Classical spins with compass terms on the lattice of corner-sharing octahedra, with J₁, J₂ and K₂

The infinite lattice of corner-sharing octahedra consists of the integer points (x, y, z) with exactly one odd coordinate, with metric R² = x² + y² + z². Each site has a classical unit vector S in three dimensions, and each pair of class 1 has the energy J₁ S·S′ and each pair of class 2 has the energy J₂ S·S′ + K₂(n·S)(n·S′). For the separation (x, y, z) from S to S′, n is the shortest integer vector along it.

class | R² | example | pairs per site
1 | 2 | (1,0,0) to (0,1,0) | 4
2 | 4 | (0,1,0) to (2,1,0), ends share 2 class-1 neighbours | 2

Bound the ground-state energy per site, E₀, for (J₁, J₂, K₂) = (−1, 1, 2), (1, 1, 1), (2, 3, 3) and (−1, −3, 1).

Decimal bounds are rounded outwards (lower ones down, upper ones up). Gaps come from the printed bounds.

The Luttinger–Tisza method relaxes |S| = 1 on every site to ⟨|S|²⟩ = 1 on average. The energy is then a quadratic form in Fourier modes, so E₀ ≥ min λ(k), where λ is the lowest eigenvalue of Λ = ½ Σ M e^(ik·r), summed over the separations r from one sublattice to another, with M the matrix of a bond S·MS′. Here k·r = ux + vy + wz, and the sublattices are those of (0,0,1), (0,1,0) and (1,0,0). The nonzero upper entries are
Λ(1x,1x) = J₂(cos 2u + cos 2v) + K₂ cos 2u
Λ(1x,2x) = Λ(1y,2y) = Λ(1z,2z) = 2J₁ cos v cos w
Λ(1x,3x) = Λ(1y,3y) = Λ(1z,3z) = 2J₁ cos u cos w
Λ(1y,1y) = J₂(cos 2u + cos 2v) + K₂ cos 2v
Λ(1z,1z) = J₂(cos 2u + cos 2v)
Λ(2x,2x) = J₂(cos 2u + cos 2w) + K₂ cos 2u
Λ(2x,3x) = Λ(2y,3y) = Λ(2z,3z) = 2J₁ cos u cos v
Λ(2y,2y) = J₂(cos 2u + cos 2w)
Λ(2z,2z) = J₂(cos 2u + cos 2w) + K₂ cos 2w
Λ(3x,3x) = J₂(cos 2v + cos 2w)
Λ(3y,3y) = J₂(cos 2v + cos 2w) + K₂ cos 2v
Λ(3z,3z) = J₂(cos 2v + cos 2w) + K₂ cos 2w

Symmetric points of the zone, with some exact eigenvalues, are:
k₁ = (0°, 0°, 0°): 2J₂ + K₂ − 2J₁ (×3), and six more
k₂ = (90°, 0°, 0°): −2J₁ − K₂, 2J₁ − K₂, 2J₂, 2J₂ + K₂ (×2), and four more
k₃ = (90°, 90°, 0°): −2J₂ − K₂ (×2), −2J₂, −K₂ (×2), 0 (×2), K₂ (×2)
k₄ = (90°, 90°, 90°): −2J₂ − K₂ (×6), −2J₂ (×3)

For (−1, 1, 2), the largest singular value of M is 1 in class 1 and 3 in class 2, so term by term E₀ ≥ −4·1 − 2·3 = −10.
In floating point, λ = −0.8284, −4, −4, −4 at the symmetric points. The least found is −4, at k₂, k₃ and k₄. A grid of N steps along each reciprocal period misses at most B(2π/N)²/8, where B sums bounds on Λ's second derivatives in those phases. With B = 21/2, the grids N = 8, 32 (refined only where needed, in interval arithmetic) each have the least λ = −4, and so prove E₀ ≥ −4.81, −4.051, in 2 s.
Coplanar spins with periods (2,2,0), (2,0,2), (0,2,2), pointing along [0,0,−1] at (1,0,0), (0,1,0); [0,1,0] at (0,0,1); [0,0,1] at (3,0,0), (2,1,0); [0,−1,0] at (2,0,1), have energies per site, coupling by coupling, of (0, −2, −2) and E = −4. So −4.051 ≤ E₀ ≤ −4. Relative to the size of the upper bound, the gaps were 150% (terms) and 1.3% (Luttinger–Tisza, all from the grid and rounding).

For (1, 1, 1), the largest singular value of M is 1 in class 1 and 2 in class 2, so term by term E₀ ≥ −4·1 − 2·2 = −8.
Here λ = 0.2984, −3, −3, −3 at the symmetric points. The least found is −3, at k₂, k₃ and k₄. With B = 15/2, the grids N = 8, 64 each have the least λ = −3, and so prove E₀ ≥ −3.58, −3.0091, in 8 s.
Coplanar spins with periods (2,2,0), (2,0,2), (0,2,2), pointing along [0,1,0] at (1,0,0), (0,0,1); [−1,0,0] at (0,1,0); [0,−1,0] at (3,0,0), (2,0,1); [1,0,0] at (2,1,0), have energies (0, −2, −1) and E = −3. So −3.0091 ≤ E₀ ≤ −3. The gaps were 167% (terms) and 0.30% (Luttinger–Tisza, all from the grid and rounding).

For (2, 3, 3), the largest singular value of M is 2 in class 1 and 6 in class 2, so term by term E₀ ≥ −4·2 − 2·6 = −20.
Here λ = 2.8479, −7, −9, −9 at the symmetric points. The least found is −9, at k₃ and k₄. With B = 21, the grids N = 8, 64, 256 each have the least λ = −9, and so prove E₀ ≥ −10.7, −9.026, −9.0016, in 8 s.
Coplanar spins with periods (2,2,0), (2,0,2), (0,2,2), pointing along [0,0,−1] at (1,0,0), (2,1,0); [0,0,1] at (0,1,0), (3,0,0); [0,−1,0] at (0,0,1); [0,1,0] at (2,0,1), have energies (0, −6, −3) and E = −9. So −9.0016 ≤ E₀ ≤ −9. The gaps were 122% (terms) and 0.018% (Luttinger–Tisza, all from the grid and rounding).

For (−1, −3, 1), the largest singular value of M is 1 in class 1 and 3 in class 2, so term by term E₀ ≥ −4·1 − 2·3 = −10.
Here λ = −9.3723, −6, −1, 5 at the symmetric points. The least found is −9.3723, at k₁. With B = 21/2, the grids N = 8, 64, 8192 each have the least λ = −9.37228, and so prove E₀ ≥ −10.19, −9.385, −9.3723, in 0.6 s.
Noncoplanar spins with periods (2,0,0), (0,2,0), (0,0,2), pointing along [−1285,1084,1084] at (1,0,0); [−1084,1285,1084] at (0,1,0); [−1084,1084,1285] at (0,0,1), have energies (−3.95961, −6, 0.58733) and E ≤ −9.3722. So −9.3723 ≤ E₀ ≤ −9.3722. The gaps were 6.7% (terms) and 0.0011% (Luttinger–Tisza, all from the grid and rounding).